Γ₈⊗t₂ Jahn–Teller model: bounds on ⟨N⟩

An electronic quartet is coupled to three degenerate vibrations aᵢ through Hermitian 4×4 matrices with ΓᵢΓₖ + ΓₖΓᵢ = 2δᵢₖ. Their number of quanta, N = Σaᵢ†aᵢ, has no cut-off, and in units of one quantum
H = N + 0.2ΣᵢΓᵢ(aᵢ + aᵢ†).
Enclose ⟨N⟩ in the lowest of the states that H connects to a state of one quantum that ΣΓᵢaᵢ annihilates.

Bounds are rounded outwards (lower ones down, upper ones up), and pivots are rounded down. Widths come from the printed numbers.

With A = ΣΓᵢaᵢ, anticommutation gives AA† + A†A = 2N + 3. So repeated A† generates a chain from N = 1, along which A†A takes the values 0, 5, 2, 7, 4, …. In this chain d(n) = ⟨n|H|n⟩ and β(n) = ⟨n−1|H|n⟩², counting sites from 0.
d(2j) = 2j + 1, β(2j) = 0.04(2j).
d(2j+1) = 2j + 2, β(2j+1) = 0.04(2j+5).
Thus d = 1, 2, 3, 4, 5, 6, 7, 8, … and β = 0, 0.2, 0.08, 0.28, 0.16, 0.36, 0.24, 0.44, ….

The lowest state is a trial state for H + εN, whose lowest level therefore obeys E(ε) ≤ E(0) + ε⟨N⟩. So E(0) is needed from above, and E(±ε) from below. The state ψ = (100, −39, 5, −1) has Σψ² = 11547 and Σdψ² = 10000 + 3042 + 75 + 4 = 13121, and the links subtract 2(3900√0.2 + 195√0.08 + 5√0.28) ≥ 3603.8, so ⟨H⟩ ≤ (13121 − 3603.8)/11547 ≤ 0.8243. Its own value of N, (10000 + 3042 + 75 + 4)/11547 ≈ 1.14, is no bound.

For ε = 0.05, d(2j) = 2.1j + 1.05 and d(2j+1) = 2.1j + 2.1. For any weight q > 0, a link can lower the energy by at most qψ(n)² + (β/q)ψ(n−1)², by a completed square. So H ≥ diag R, with R(n) = d(n) − q(n) − β(n+1)/q(n+1) and q(0) = 0. The weights q(2j) = 0.8(2j) and q(2j+1) = 0.4(2j+5) give
R(2j) = 2.1j + 1.05 − 0.8(2j) − 0.1 = 0.5j + 0.95,
R(2j+1) = 2.1j + 2.1 − 0.4(2j+5) − 0.05 = 1.3j + 0.05.
Beyond site 3, R(n) ≥ R(4) = 1.95 ≥ x = 0.8807, so there the pivots of H − x, eliminated inwards by p(n) = d(n) − x − β(n+1)/p(n+1), are at least q(n). From q(4) = 3.2, rounding down:
p(3): 3.3193 − 0.16/3.2 → 3.2693
p(2): 2.2693 − 0.28/3.2693 → 2.1836
p(1): 1.2193 − 0.08/2.1836 → 1.1826
p(0): 0.1693 − 0.2/1.1826 → 0.0001
All are positive, so E(0.05) ≥ 0.8807.

For ε = −0.05, d(2j) = 1.9j + 0.95 and d(2j+1) = 1.9j + 1.9. The same q gives R(2j) = 0.3j + 0.85 and R(2j+1) = 1.1j − 0.15. Beyond site 3, R(n) ≥ R(4) = 1.45 ≥ x = 0.7668, and from q(4) = 3.2:
p(3): 3.0332 − 0.16/3.2 → 2.9832
p(2): 2.0832 − 0.28/2.9832 → 1.9893
p(1): 1.1332 − 0.08/1.9893 → 1.0929
p(0): 0.1832 − 0.2/1.0929 → 0.0002
So E(−0.05) ≥ 0.7668.

Hence ⟨N⟩ ≥ (0.8807 − 0.8243)/0.05 = 1.128 and ⟨N⟩ ≤ (0.8243 − 0.7668)/0.05 = 1.15. With more digits in the energies, and ⟨N⟩ ≈ 1.14 as the scale:
last site kept | ε | lower | upper | width/⟨N⟩
1 | ±0.1 | 1.06 | 1.22 | 0.14
1 | ±0.01 | 0.47 | 1.80 | 1.2
1 | ±0.001 | −5.5 | 7.8 | 12
3 | ±0.1 | 1.129 | 1.150 | 0.018
3 | ±0.01 | 1.1373 | 1.1401 | 0.0025
3 | ±0.001 | 1.1351 | 1.1423 | 0.0063
5 | ±0.1 | 1.129 | 1.150 | 0.018
5 | ±0.01 | 1.1376 | 1.1397 | 0.0018
5 | ±0.001 | 1.13856 | 1.13877 | 1.8e-4

The curvature −E″(0) ≈ 0.20 adds about 0.20|ε| to the width at small ε, while errors in the energies are divided by |ε|. From the row with last site 5 and ε = ±0.001, 1.13856 ≤ ⟨N⟩ ≤ 1.13877.